Cutting a seven-site cluster with nine bonds into fragments: lower bounds in the Hubbard model

The seven sites have one orbital each, and the nine bonds are 1–2–3–4–5, 1–4, 1–6, 1–7, 2–5 and 3–5. The Hamiltonian is H = −t Σ hᵢⱼ + U Σ nᵢ↑nᵢ↓, where hᵢⱼ = Σσ (c†ᵢσ cⱼσ + h.c.) hops along a bond. Here t = 1 and U = 8, so energies are in units of t.

We bound E₀, the lowest energy of this finite lattice model with six electrons, using interacting pieces of at most five sites.

Bounds are rounded outwards (lower ones down, upper ones up), unless marked “about”. Gaps and percentages come from the printed numbers.

From above, the best determinant found, which breaks spin symmetry with |n↑ − n↓| up to 0.96, gives −3.436 and a Lanczos vector of spin 0 over 1225 determinants gives E₀ ≤ −4.523, with a hopping energy of −5.99. For a lower bound, put xᵢ = nᵢ − 1 and qᵢ = xᵢ²/2. Since Σxᵢ = −1, the on-site terms equal 8Σqᵢ − 4, and any multiple μ(Σxᵢ + 1) can be subtracted. If H is cut into pieces, E₀ is at least the sum of their lowest eigenvalues, each taken over all electron numbers N and spins S (Anderson's bound).

Start with the stars (a site and its neighbours). A piece that lies inside a larger one is dropped. Each term is shared equally among those of the four pieces that contain it. Here μ = −1.8, which leaves a constant of −2.2. Like pieces share a row.

piece | how many | N, S | energy ≥
−0.5(h₁₂ + h₂₃ + h₂₅) − (1/3)h₃₅ + (8/3)(q₁ + q₂ + q₃ + q₅) + 0.6(x₁ + x₂ + x₃ + x₅) | 2 | 3, 1/2 | −0.722
−0.5(h₁₂ + h₁₄) − (h₁₆ + h₁₇) + (8/3)(q₁ + q₂ + q₄) + 8(q₆ + q₇) + 0.6(x₁ + x₂ + x₄) + 1.8(x₆ + x₇) | 1 | 5, 3/2 | −1.264
−0.5(h₂₃ + h₂₅ + h₃₄ + h₄₅) − (1/3)h₃₅ + (8/3)(q₂ + q₃ + q₄ + q₅) + 0.6(x₂ + x₃ + x₄ + x₅) | 1 | 3, 1/2 | −0.904

So E₀ ≥ −2.2 − 2×0.722 − 1.264 − 0.904 = −5.812. The pieces' ground states disagree: ⟨h₂₃⟩ is 0.82 in {2, 3, 4, 5} but 1.07 in {1, 2, 3, 5} (the symmetry-averaged trial state has 0.66), and ⟨q₂⟩ is 0.022 in {1, 2, 4, 6, 7} but 0.199 in {1, 2, 3, 5} (the trial state has 0.108). Moving a little of a term to the piece where it contributes the higher energy raises the sum.

The next table tunes the shares, then adds a free-electron piece that spans the whole graph (its minimum is −Σ|one-electron levels|), and then lets overlapping pieces trade terms Sᵢ·Sⱼ, xᵢxⱼ and longer hops that cancel in the sum. Each entry has its own tuned μ. A linking piece is a bond that those rings miss, with its neighbours if that makes at most six.

pieces | how many | sites in each | equal | tuned | free piece | trades | gap/hopping energy | seconds
bonds | 9 | 2 | −9.624 | −9.452 | −6.943 | −6.943 | 40% | 0.4
stars | 4 | 4–5 | −5.809 | −5.099 | −5.096 | −4.995 | 7.9% | 1.6
connected triples | 14 | 3 | −7.478 | −6.704 | −6.091 | −6.019 | 25% | 1.1
triangles and squares with linking pieces | 5 | 3–5 | −6.184 | −5.501 | −5.472 | −5.315 | 13% | 1.1
connected sets of four | 17 | 4 | −6.733 | −5.246 | −5.246 | −5.053 | 8.8% | 1.9
fused triangles and squares (joined in pairs where they share a bond) with linking pieces | 2 | 5 | −5.077 | −4.632 | −4.632 | −4.619 | 1.6% | 1.6

For the fused triangles and squares with linking pieces, the three steps remove 80%, 0% and 2% of the equal shares' gap. Without the free piece, the tuned bonds do worse than simply dropping U, which gives about −8.54.

Here is a whole certificate on the fused triangles and squares with linking pieces, with the shares from the column “trades” rounded. Here μ = −2.35, which leaves a constant of −1.65. One piece is left with no terms. A piece's slack is its mean in the trial state less its bound.

piece | copies | N, S | energy ≥ | slack
−0.67(h₁₂ + h₁₄) − (h₂₃ + h₂₅ + h₃₄ + h₃₅ + h₄₅) + 0.87q₁ + 7.28(q₂ + q₄) + 8(q₃ + q₅) + 0.01x₁ + 2.06(x₂ + x₄) + 2.35(x₃ + x₅) − 0.21(x₁x₂ + x₁x₄) − 0.73x₂x₄ + 0.05(S₁·S₂ + S₁·S₄) + 0.14S₂·S₄ | 1 | 4, 1 | −2.067 | 0.035
−0.33(h₁₂ + h₁₄) − (h₁₆ + h₁₇) + 7.13q₁ + 0.72(q₂ + q₄) + 8(q₆ + q₇) + 2.34x₁ + 0.29(x₂ + x₄) + 2.35(x₆ + x₇) + 0.21(x₁x₂ + x₁x₄) + 0.73x₂x₄ − 0.05(S₁·S₂ + S₁·S₄) − 0.14S₂·S₄ | 1 | 5, 3/2 | −0.903 | 0.062

So E₀ ≥ −1.65 − 2.067 − 0.903 = −4.620. The slacks add up to 0.097, which is this certificate's gap, and 64% of that lies in the piece on {1, 2, 4, 6, 7}. The best entry in the table of all the cuts gives −4.619 ≤ E₀ ≤ −4.523.